Where the heavier nuclei go in LiH₅⁷⁺ as a piece of the body-centred cubic lattice

Sites 1–6 are fixed at (0,1,1), (1,0,2), (2,1,1), (3,0,0), (3,0,2) and (3,2,2), in units of 1.1/√3. Arrangement I has Li on 1; II has Li on 2; III has Li on 3; IV has Li on 4; V has Li on 5. The other sites hold protons. An electron in ℝ³ has H = −½Δ − Σ Zᵢ/rᵢ in atomic units, Zᵢ being the 6 charges and rᵢ its distances to them. How do I, II, III, IV and V rank by the ground energy E, and by E + U with the nuclear repulsion U?

Bounds are rounded outwards (lower ones down, upper ones up). Differences and the percentage come from the printed bounds.

First, each one's point group, its repulsion, and the upper bound from an atomic orbital exp(−Zᵢrᵢ) on the best site:
I (Cs): U = 7/1.1 + 6/√(4.84/3) + 3/√(9.68/3) + 9/√(13.31/3) is in [17.03033, 17.03034]. Site 1 feels the potential 1/1.1 + 1/1.27 + 3/2.11 ≈ 3.12, and gives E ≤ −7.61.
II (Cs): U = 9/1.1 + 6/√(4.84/3) + 7/√(9.68/3) + 3/√(13.31/3) is in [18.22678, 18.22679]. Site 2 feels the potential 2/1.1 + 1/1.27 + 2/1.80 ≈ 3.72, and gives E ≤ −8.20.
III (Cs): U = 13/1.1 + 6/√(4.84/3) + 3/√(9.68/3) + 3/√(13.31/3) is in [19.63633, 19.63634]. Site 3 feels the potential 4/1.1 + 1/1.27 ≈ 4.42, and gives E ≤ −8.90.
IV (C₁): U = 7/1.1 + 6/√(4.84/3) + 7/√(9.68/3) + 5/√(13.31/3) is in [17.35811, 17.35812]. Site 4 feels the potential 1/1.1 + 1/1.27 + 2/1.80 + 1/2.11 ≈ 3.28, and gives E ≤ −7.77.
V (Cs): U = 7/1.1 + 10/√(4.84/3) + 3/√(9.68/3) + 5/√(13.31/3) is in [18.28048, 18.28049]. Site 5 feels the potential 1/1.1 + 3/1.27 + 1/2.11 ≈ 3.75, and gives E ≤ −8.23.

By Lieb's monotonicity theorem, E can't fall if none of the 15 distances shrinks. No matching of equal nuclei does that for any two of I, II, III, IV and V.

Write E = −k²/2. Relative to −½Δ + k²/2, each k/rᵢ has the eigenvalue 1/n on the nth shell of Sturmians (hydrogen orbitals with exponent k) about its site. Raising these to 1/(N+1) past shell N can only strengthen the attraction, and dropping them only weaken it, so finite matrices enclose E (Birman–Schwinger). The table has these enclosures, and how many of the 10 pairs they order.
N | I | II | III | IV | V | by E | by E+U | time
2 | [−11.0, −5.3] | [−11.0, −5.7] | [−11.1, −6.1] | [−11.0, −5.4] | [−11.0, −5.7] | 0 | 0 | 0.2 s
4 | [−8.51, −6.80] | [−8.84, −7.57] | [−9.28, −8.42] | [−8.58, −7.08] | [−8.87, −7.65] | 0 | 2 | 0.2 s
6 | [−8.00, −7.38] | [−8.50, −8.07] | [−9.07, −8.78] | [−8.14, −7.61] | [−8.54, −8.11] | 6 | 6 | 0.5 s
8 | [−7.87, −7.56] | [−8.41, −8.20] | [−9.01, −8.87] | [−8.03, −7.76] | [−8.45, −8.24] | 8 | 8 | 2.1 s

N = 8 leaves open I/IV, II/V in E, and I/IV, II/V in E + U. The ground state is invariant under its point group, and the same shells give a floor ρ under the second invariant level. So an invariant Gaussian trial function with variance σ² has Temple's E ≥ ⟨H⟩ − σ²/(ρ − ⟨H⟩).
I: 441 functions (21 s) give E ≤ ⟨H⟩ ≤ −7.742090 and σ² ≤ 0.000406; with ρ = −5.83, E(I) ≥ −7.742090 − 0.000406/1.91209 ≥ −7.74231.
II: 441 functions (21 s) give E ≤ ⟨H⟩ ≤ −8.324774 and σ² ≤ 0.000431; with ρ = −5.76, E(II) ≥ −8.324774 − 0.000431/2.564774 ≥ −8.32495.
IV: 678 functions (27 s) give E ≤ ⟨H⟩ ≤ −7.920411 and σ² ≤ 0.000394; with ρ = −5.82, E(IV) ≥ −7.920411 − 0.000394/2.100411 ≥ −7.92060.
V: 441 functions (22 s) give E ≤ ⟨H⟩ ≤ −8.364611 and σ² ≤ 0.000429; with ρ = −5.69, E(V) ≥ −8.364611 − 0.000429/2.674611 ≥ −8.36478.

With the best bounds above, the differences in E are V − III in [0.53, 0.65], II − V in [0.03966, 0.04001], IV − II in [0.40417, 0.40454] and I − IV in [0.17810, 0.17851]. So III < V < II < IV < I. The widest enclosure is 9.5% of the least difference between III and I, 1.15769. The differences in E + U are IV − I in [0.14926, 0.14969], II − IV in [0.46412, 0.46451], V − II in [0.01368, 0.01405] and III − V in [0.71, 0.83]. So I < IV < II < V < III.